Building the Kantorovich potential of four atoms on 9 sites of a triangular lattice

A finite lattice model has four atoms, at most one per site. Along two unit vectors at 60°, the sites are A (2,0), B (3,0), C (4,0), D (0,1), E (1,1), F (2,1), G (3,1), H (0,2), J (3,2):

     A B C
  D E F G
   H     J

The soft-core pair energy 200/(1 + r⁶/8) is rounded to w = 178, 46, 22, 5, 2, 1, 1 at squared distances r² = 1, 3, 4, 7, 9, 12, 13. The mean occupations are ρ = A 0.6, B 0.4, C 0.5, D 0.5, E 0.4, F 0.6, G 0.5, H 0.3, J 0.2. A plan is a mixture of configurations (lists of occupied sites) with these means, and V is the least mean repulsion of any plan. No quantum state with these occupations has less.

The pair energies are
    B   C  D   E   F   G   H   J
A 178  22 46 178 178  46  22   5
B     178  5  46 178 178   5  22
C          1   5  46 178   1  46
D            178  22   2 178   1
E                178  22 178   5
F                    178  46  46
G                          5 178
H                              2

Given any potential u on the sites, call a configuration's repulsion minus its sum of u its net energy. If c is the lowest of the 126 net energies, averaging gives V ≥ c + Σ u_i ρ_i. Start from the potential of ρ less the one unit of charge nearest the site (its own first), rounded: u = A 243, B 312, C 124, D 80, E 282, F 324, G 253, H 82, J 52. The lowest is BDEG, with c = 431 − 312 − 80 − 282 − 253 = −496, so V ≥ −496 + 841.3 = 345.3.

If every lowest configuration has at most k atoms in a set S, but ρ(S) > k, raising u on S by δ gains δ(ρ(S) − k), until a fuller configuration ties. Each step scans many sets for an S with a large gain. It lists the configurations that are lowest, then one that ties with them soonest and its present net energy.
1. S = AFG has ρ = 1.7 but gets 1 from BDEG. ADFG has 3 there, at 472 − 243 − 80 − 324 − 253 = −428, so δ = 68/2 = 34. Now u = (277, 312, 124, 80, 282, 358, 287, 82, 52), c = −530, V ≥ 369.1.
2. S = CGJ has ρ = 1.2 but gets 1 from ADFG, BDEG. ACEG has 2 there, at 451 − 277 − 124 − 282 − 287 = −519, so δ = 11. Now u = (277, 312, 135, 80, 282, 358, 298, 82, 63), c = −541, V ≥ 371.3.
3. S = CDH has ρ = 1.3 but gets 1 from ACEG, ADFG, BDEG. ACFH has 2 there, at 315 − 277 − 135 − 358 − 82 = −537, so δ = 4. Now u = (277, 312, 139, 84, 282, 358, 298, 86, 63), c = −545, V ≥ 372.5.
4. S = J has ρ = 0.2 but gets none from ACEG, ACFH, ADFG, BDEG. BDFJ has 1 there, at 274 − 312 − 84 − 358 − 63 = −543, so δ = 2. Now u = (277, 312, 139, 84, 282, 358, 298, 86, 65), c = −545, V ≥ 372.9.

The lowest configurations can now be mixed into ρ, and such a plan attains the bound:
probability | configuration | repulsion | sum of u
0.3 | ACFH | 22 + 178 + 22 + 46 + 1 + 46 = 315 | 860
0.2 | ACEG | 22 + 178 + 46 + 5 + 178 + 22 = 451 | 996
0.2 | BDEG | 5 + 46 + 178 + 178 + 2 + 22 = 431 | 976
0.2 | BDFJ | 5 + 178 + 22 + 22 + 1 + 46 = 274 | 819
0.1 | ADFG | 46 + 178 + 46 + 22 + 2 + 178 = 472 | 1017
Hence V = 0.3·315 + 0.2·451 + 0.2·431 + 0.2·274 + 0.1·472 = 372.9, which is 228.57 below the mean field, Σ_{i<j} w_ij ρ_i ρ_j = 601.47. Relative to that 228.57, the gap was 12% initially, 1.7% after step 1, 0.70% after step 2 and 0.18% after step 3.

Other starting points would have given:
trial potential | u, rounded | lowest | V ≥ | gap
zero | 0, 0, 0, 0, 0, 0, 0, 0, 0 | ACHJ | 98 | 120%
the Hartree potential Σ_{j≠i} w_ij ρ_j | 314, 418, 213, 169, 389, 395, 342, 206, 155 | BEGH | 282 | 40%
the Fermi–Amaldi potential, 3/4 of Σ_{j≠i} w_ij ρ_j | 235, 314, 160, 127, 292, 296, 256, 155, 116 | BEHJ | 283.2 | 39%